A moment hierarchy for spins 1/2 on a ring of 8 linked tetrahedra

All 32 sites have spin s = 1/2. H = Σ J Sᵢ·Sⱼ over 56 bonds:
J = 2 on 1–32, 4–5, 8–9, 12–13, 16–17, 20–21, 24–25, 28–29
J = 1 on 1–2, 1–3, 1–4, 2–3, 2–4, 3–4, 5–6, 5–7, 5–8, 6–7, 6–8, 7–8, 9–10, 9–11, 9–12, 10–11, 10–12, 11–12, 13–14, 13–15, 13–16, 14–15, 14–16, 15–16, 17–18, 17–19, 17–20, 18–19, 18–20, 19–20, 21–22, 21–23, 21–24, 22–23, 22–24, 23–24, 25–26, 25–27, 25–28, 26–27, 26–28, 27–28, 29–30, 29–31, 29–32, 30–31, 30–32, 31–32
It has 4.3×10⁹ states and 4096 site symmetries. Enclose its ground-state energy E₀.

Bounds are rounded outwards (lower ones down, upper ones up). Gaps and percentages come from the printed bounds.

Luttinger–Tisza. As a matrix, J + diag(μ) ⪰ 0 for μ = 3 on {1,4,5,8,9,12,13,16,17,20,21,24,25,28,29,32} and 1 on {2,3,6,7,10,11,14,15,18,19,22,23,26,27,30,31}. Then H + ½Σ μSᵢ² is a sum of squares, and E₀ ≥ −½Σ μ s(s+1) = −½(16×3×0.75 + 16×1×0.75) ≥ −24.000. With s² instead, unentangled states have ⟨H⟩ ≥ −8.000.

Or split H into solvable pieces and their symmetry images, and add up the minima. S(A) sums the spins on the sites A:
  0.5 S(1,2,3,4)² ≥ 0 [8 images]
  2 S₁·S₃₂ ≥ −2×(1/2)×(1/2 + 1) = −1.5; likewise S₄·S₅, S₈·S₉, S₁₂·S₁₃, S₁₆·S₁₇, S₂₀·S₂₁, S₂₄·S₂₅ and S₂₈·S₂₉
Subtract the squares' s(s+1) terms, 16×0.75 = 12. So E₀ ≥ −8×1.5 − 12 = −24.

Singlets on 1–32, 2–3, 4–5, 6–7, 8–9, 10–11, 12–13, 14–15, 16–17, 18–19, 20–21, 22–23, 24–25, 26–27, 28–29, 30–31 give E₀ ≤ −8×1.5 − 8×0.75 = −18.

Matrix-product states of spin 1 keeping 10, 30 and 100 multiplets (3 s) certify E₀ ≤ −17.854, −17.878 and −17.878. From below, minimize ⟨H⟩ over moments that obey ⟨O†O⟩ ≥ 0 for O in a growing span of operators, and two commutator conditions that any ground state meets. Quadratics are Sᵢ·Sⱼ, Sᵢ×Sⱼ and the symmetric traceless tensors SᵢᵃSⱼᵇ. Gaps are relative to the best trial energy, −18.000:
  the identity and the 32 spins, which is Luttinger–Tisza with the best μ (25 moments, <0.1 s): E₀ ≥ −24.000, gap 33%
  + quadratics on the 56 bonds (173 moments, 0.2 s): E₀ ≥ −18.449, gap 2.5%
  + quadratics on 104 pairs within distance 2 (451 moments, 0.7 s): E₀ ≥ −18.446, gap 2.5%
  + quadratics on all 496 pairs (2396 moments, 28 s): E₀ ≥ −18.433, gap 2.4%
  + ⟨[H, Sᵢ·Sⱼ×Sₖ]⟩ = 0 (2396 moments, 23 s): no gain at this precision
  + ⟨[O†, [H, O]]⟩ ≥ 0 (2396 moments, 76 s): E₀ ≥ −18.432, gap 2.4%
  + Sᵢ(Sⱼ·Sₖ) and Sᵢ·Sⱼ×Sₖ on connected sites (3267 moments, 98 s): E₀ ≥ −18.431, gap 2.4%
So −0.5760 ≤ E₀/32 ≤ −0.5625. Entanglement gains at least −8 + 18 = 10, and the enclosure's width, 0.431, is 4.3% of that.

The quadratics gain 5.567 in reaching −18.433. That bound falls to −18.436 (under 1% of the gain lost) without Sᵢ·Sⱼ, falls to −18.436 (under 1% of the gain lost) without Sᵢ×Sⱼ and barely changes without the tensors.

Uncertified mean ⟨Sᵢ·Sⱼ⟩ in the last relaxation (matrix-product state in brackets), for 200 of the 496 pairs:
  distance 1: 0.000 (−0.029) on 32 pairs like 1–2, −0.116 (−0.105) on 8 pairs like 1–4, −0.719 (−0.695) on 8 pairs like 1–32, −0.750 (−0.625) on 8 pairs like 2–3
  distance 2: 0.098 (0.084) on 16 pairs like 1–5, 0.000 (0.021) on 32 pairs like 1–30
  distance 3: 0.000 (−0.006) on 32 pairs like 1–6
  distance 4: 0.023 (0.015) on 16 pairs like 1–9
  distance 5: 0.000 (−0.002) on 32 pairs like 1–10
  distance 6: 0.006 (0.002) on 16 pairs like 1–13
The pieces' gap to that state arises as its unrounded correlations give 0.5 S(1,2,3,4)² ≈ 0.66 against 0 and 2 S₁·S₃₂ ≈ −1.39 against −1.5.

With ⟨H⟩ at most that state's energy, quadratics and commutators certify that in any ground state ⟨Sᵢ·Sⱼ⟩, averaged over the 32 pairs like 1–2, is in [−0.09, 0.001], which leaves its sign open. Likewise S(S+1) ≤ 6, so the total spin is at most 2.